H in an anisotropic trap, m = 1, odd in z: a lower bound from the local energy, built term by term

An electron moves at distance r from a charge 1 fixed at the origin, and at distance ρ from the z axis. A harmonic trap centred on the origin has frequency 0.4 along z and 0.1 across. E is the lowest level with angular momentum 1 about the z axis that is odd in z. In atomic units
  H = −∇²/2 + V, with V = −1/r + ρ²/200 + 2z²/25.
A large variational calculation gives E ≈ 0.533808 (computed). The task is to prove a lower bound without a basis set.

The configurations are 0 ≤ ρ ≤ r, and V = −1/r + 2r²/25 − 3ρ²/40. The lowest state is unique and has no nodes beyond those that its symmetry forces, so it is χ times a function of r and ρ, where χ = (x + iy)z. As ∇²χ = 0, ∇²(χf) = χΔf, where Δf = ∇²f + 2∇χ·∇f/χ. Then
  |∇r|² = 1, |∇ρ|² = 1, ∇r·∇ρ = ρ/r, Δr = 6/r, Δρ = 3/ρ.

The local energy of φ = χ exp(−S) is
  W = Hφ/φ = V + ΔS/2 − |∇S|²/2.
For any state ψ of this form, integration by parts gives ⟨ψ|H − W|ψ⟩ = ∫|∇ψ − ψ∇φ/φ|²/2 ≥ 0, so E ≥ inf W (Barta's inequality). Here S must be finite inside the region. It may have cusps, but no kink across a surface, which would add a delta function to W. W is concave in the coefficients of S, so optimizing them is a convex problem with one constraint for each configuration, and only a few constraints are active. Adding a multiple of f to S changes W at the rate Δf/2 − ∇S·∇f. It can raise the best bound by at most its coefficient times the sum of these rates, weighted by the active constraints' Lagrange multipliers. Limits are for ε → 0⁺. Where W diverges, the constraint is that its leading coefficient is not negative, and the rates are those of that coefficient. The rates use the printed coefficients. Multipliers and optimized values are only computed. The multipliers add up to 1, apart from those where W diverges, and negligible ones are left out. “Proved” means that W ≥ the bound, with its denominators cleared, was verified rigorously for all configurations by Bernstein subdivision. Proved bounds are rounded down, and the gaps and their percentages come from the bounds and E as printed.

Start with S = αr, for which
  W = (3α − 1)/r − α²/2 + 2r²/25 − 3ρ²/40.
With α = 0.7, E ≥ 0.09 is proved, which leaves a gap of 0.44 to the computed E.
At the optimum, the active constraint is:
  (1) r = 4.6, ρ = 4.6 (perpendicular to the axis): multiplier 1
Constraint (1) lies on r = ρ, where
  W = (3α − 1)/ρ − α²/2 + ρ²/200.

Each new term comes from a scan of simple ones, with constants sized from the variational wave function. Every candidate in turn is added, with all the coefficients roughly optimized, and one is picked by how much of the gap it closes, with a penalty for a long Δf. The other candidates shown are sampled afterwards, favouring those that gain, but leaving out any that beat it or nearly tie. Pairs of the candidates shown are tried too, though some may be skipped. A pair is kept only if it looks clearly better than those tried that include the term picked and have no tiny coefficient. The search also tries dropping a term that it added earlier, or changing any constant in it. These tries are reported only when they are adopted.

Round 1. About 80 candidates are tried for a term βf, including these:
  f = (r² − ρ²)/(10 + r), Δf = 6/(10 + r) − 10r/(10 + r)² + 10ρ²/(r(10 + r)²) + 2r²/(10 + r)³ − 2ρ²/(10 + r)³.
  f = (r² − ρ²)²/(1 + r)², Δf = 2(10r + 6r² + 14ρ² − r³ + 11rρ²)(r² − ρ²)/(r(1 + r)⁴).
  f = rρ²/(5 + r²), Δf = 8r/(5 + r²) + 10ρ²/(r(5 + r²)) − 26rρ²/(5 + r²)² + 8r³ρ²/(5 + r²)³.
  f = ρ²/(10 + r), Δf = 8/(10 + r) − 10ρ²/(r(10 + r)²) + 2ρ²/(10 + r)³.
  f = r² − ρ², Δf = 6.
  f = rρ²/(1 + r), Δf = 8r/(1 + r) + 10ρ²/(r(1 + r)) − 12ρ²/(1 + r)² + 2rρ²/(1 + r)³.
  f = (r² − ρ²)²/r², Δf = −2 + 24ρ²/r² − 22ρ⁴/r⁴.
With all the coefficients optimized again:
  f | rate at (1) | best β | bound
  (r² − ρ²)/(10 + r) | 0.21 | 1.5 | 0.41
  (r² − ρ²)²/(1 + r)² | 0 | no gain (meaning under about 1% of what is left to gain)
  rρ²/(5 + r²) | −0.59 | −0.51 | 0.36
  ρ²/(10 + r) | −0.20 | −1.4 | 0.35
  r² − ρ² | 3 | 0.12 | 0.46
  rρ²/(1 + r) | −1.9 | −0.050 | 0.17
  (r² − ρ²)²/r² | 0 | no gain
Keep r² − ρ², so that S = αr + β(r² − ρ²).
With β = 0.12 and α = 0.6, E ≥ 0.458 is proved, which leaves a gap of 0.076.
At the optimum, the active constraints are:
  (1) r = 4.4, ρ = 4.4 (perpendicular to the axis): W = −α²/2 + 15α/22 + 3β − 897/6875, multiplier 0.53
  (2) r = 2.6, ρ = 0.1 (at 2° to the axis): multiplier 0.47

Round 2. About 80 candidates are tried for a term γf, including these:
  f = ρ²/r, Δf = 8/r − 8ρ²/r³.
  f = ρ²/(10 + ρ), Δf = 8/(10 + ρ) − 7ρ/(10 + ρ)² + 2ρ²/(10 + ρ)³.
  f = ρ, Δf = 3/ρ. It makes εW → 3γ/2 at r = 2 + ε, ρ = ε, so γ ≥ 0.
  f = rρ²/(1 + r).
  f = ρ³/r, Δf = 15ρ/r − 10ρ³/r³.
  f = ln(10 + ρ), Δf = 3/(ρ(10 + ρ)) − 1/(10 + ρ)². It makes εW → 3γ/20 at r = 2 + ε, ρ = ε, so γ ≥ 0.
  f = ρ², Δf = 8.
With all the coefficients optimized again:
  f | rates at (1), (2) | weighted sum | best γ | bound
  ρ²/r | −0.6, 1.5 | 0.39 | 0.091 | 0.477
  ρ²/(10 + ρ) | −0.10, 0.39 | 0.13 | 0.64 | 0.516
  ρ | −0.26, 15 | 6.9 | 0.34 | 0.487
  rρ²/(1 + r) | −0.81, 2.9 | 0.93 | 0.030 | 0.477
  ρ³/r | −2.8, 0.29 | −1.3 | −0.0079 | 0.465
  ln(10 + ρ) | −0.020, 1.5 | 0.69 | 1.3 | 0.483
  ρ² | −1.3, 4.0 | 1.2 | 0.035 | 0.490
Keep ρ²/(10 + ρ), so that S = αr + β(r² − ρ²) + γρ²/(10 + ρ).
With γ = 0.64, β = 0.169 and α = 0.334, E ≥ 0.5157 is proved, which leaves a gap of 0.018.
At the optimum, the active constraints are:
  (1) r = 3.65, ρ = 3.01 (at 56° to the axis): multiplier 0.82
  (2) r = 4.4, ρ = 4.4 (perpendicular to the axis): multiplier 0.18
  (3) r = ε, ρ = 0 (at the origin, along the axis): εW → 3α − 1, multiplier 0.032

Round 3. About 80 candidates are tried for a term δf, including these:
  f = ρ⁴/(10 + r)², Δf = 24ρ²/(10 + r)² − 28ρ⁴/(r(10 + r)³) + 6ρ⁴/(10 + r)⁴.
  f = ρ²/(10 + r)², Δf = 8/(10 + r)² − 20ρ²/(r(10 + r)³) + 6ρ²/(10 + r)⁴.
  f = (r² − ρ²)²/r².
  f = ρ⁶/r⁵, Δf = 48ρ⁴/r⁵ − 60ρ⁶/r⁷.
  f = ln(10 + r² − ρ²), Δf = 6/(10 + r² − ρ²) − 4r²/(10 + r² − ρ²)² + 4ρ²/(10 + r² − ρ²)².
  f = (r² − ρ²)/(50 + r²), Δf = 6/(50 + r²) − 22r²/(50 + r²)² + 22ρ²/(50 + r²)² + 8r⁴/(50 + r²)³ − 8r²ρ²/(50 + r²)³.
  f = ln(5 + r²), Δf = 14/(5 + r²) − 4r²/(5 + r²)².
With all the coefficients optimized again:
  f | rates at (1), (2), (3) | weighted sum | best δ | bound
  ρ⁴/(10 + r)² | 0.21, −0.18, 0 | 0.14 | 0.014 | 0.5172
  ρ²/(10 + r)² | 0.0019, −0.014, 0 | −0.00096 | −6.5 | 0.5206
  (r² − ρ²)²/r² | 0.44, 0, 0 | 0.36 | no gain
  ρ⁶/r⁵ | 0.71, −2.0, 0 | 0.22 | no gain
  ln(10 + r² − ρ²) | −0.088, 0.3, 0 | −0.018 | no gain
  (r² − ρ²)/(50 + r²) | −0.014, 0.043, 0 | −0.0037 | −1.4 | 0.5203
  ln(5 + r²) | −0.074, −0.018, 0 | −0.064 | −0.41 | 0.5269
Keep ln(5 + r²), so that S = αr + β(r² − ρ²) + γρ²/(10 + ρ) + δ ln(5 + r²).
With δ = −0.4, γ = 0.7, β = 0.173 and α = 0.4643, E ≥ 0.5266 is proved, which leaves a gap of 0.0072.
At the optimum, the active constraints are:
  (1) r = 4.36, ρ = 3.89 (at 63° to the axis): multiplier 0.77
  (2) r = 1.9, ρ = 1.2 (at 39° to the axis): multiplier 0.23

Round 4. About 70 candidates are tried for a term ηf, including these:
  f = ρ²/(r(10 + r)), Δf = 8/(r(10 + r)) − 8ρ²/(r³(10 + r)) − 8ρ²/(r²(10 + r)²) + 2ρ²/(r(10 + r)³).
  f = ln(10 + r² − ρ²).
  f = ρ².
  f = ρ⁴/(1 + r)³, Δf = 24ρ²/(1 + r)³ − 42ρ⁴/(r(1 + r)⁴) + 12ρ⁴/(1 + r)⁵.
  f = ρ³/r², Δf = 15ρ/r² − 18ρ³/r⁴.
  f = ρ⁴/(1 + r)⁴, Δf = 24ρ²/(1 + r)⁴ − 56ρ⁴/(r(1 + r)⁵) + 20ρ⁴/(1 + r)⁶.
  f = ρ³/(1 + r)², Δf = 15ρ/(1 + r)² − 24ρ³/(r(1 + r)³) + 6ρ³/(1 + r)⁴.
With all the coefficients optimized again:
  f | rates at (1), (2) | weighted sum | best η | bound
  ρ²/(r(10 + r)) | −0.011, 0.091 | 0.012 | 0.22 | 0.5280
  ln(10 + r² − ρ²) | −0.058, 0.040 | −0.035 | −0.027 | 0.5275
  ρ² | −0.84, 3.2 | 0.089 | 0.0098 | 0.5275
  ρ⁴/(1 + r)³ | −0.025, 0.42 | 0.077 | 0.011 | 0.5275
  ρ³/r² | −0.099, 1.3 | 0.22 | 0.0095 | 0.5287
  ρ⁴/(1 + r)⁴ | −0.0012, 0.13 | 0.029 | 0.060 | 0.5283
  ρ³/(1 + r)² | −0.096, 0.64 | 0.073 | 0.022 | 0.5281
Some of their pairs, including the one that looked best, as ηf + ζg:
  f | g | best η, ζ | bound
  ρ²/(r(10 + r)) | ρ² | 0.20, 0.015 | 0.5299
  ρ² | ρ⁴/(1 + r)³ | 0.0048, 0.0079 | 0.5275
  ρ² | ρ³/r² | 0.0072, 0.0092 | 0.5292
  ln(10 + r² − ρ²) | ρ⁴/(1 + r)³ | −0.014, 0.0060 | 0.5276
Keep ρ²/(r(10 + r)) and ρ², so that S = αr + β(r² − ρ²) + γρ²/(10 + ρ) + δ ln(5 + r²) + ηρ²/(r(10 + r)) + ζρ².
With ζ = 0.015, η = 0.2, δ = −0.33, γ = 0.44, β = 0.17494 and α = 0.436, E ≥ 0.5297 is proved, which leaves a gap of 0.0041.

In all, S = 0.436r + 0.17494(r² − ρ²) + 0.44ρ²/(10 + ρ) − 0.33 ln(5 + r²) + 0.2ρ²/(r(10 + r)) + 0.015ρ²
gives E ≥ 0.5297. The gap is 0.93% of the first one. Optimized, all the terms give 0.5299, and leaving out one that was added earlier would give:
  without r² − ρ²: 0.398
  without ρ²/(10 + ρ): 0.5169
  without ln(5 + r²): 0.5186
  without ρ²/(r(10 + r)): 0.5275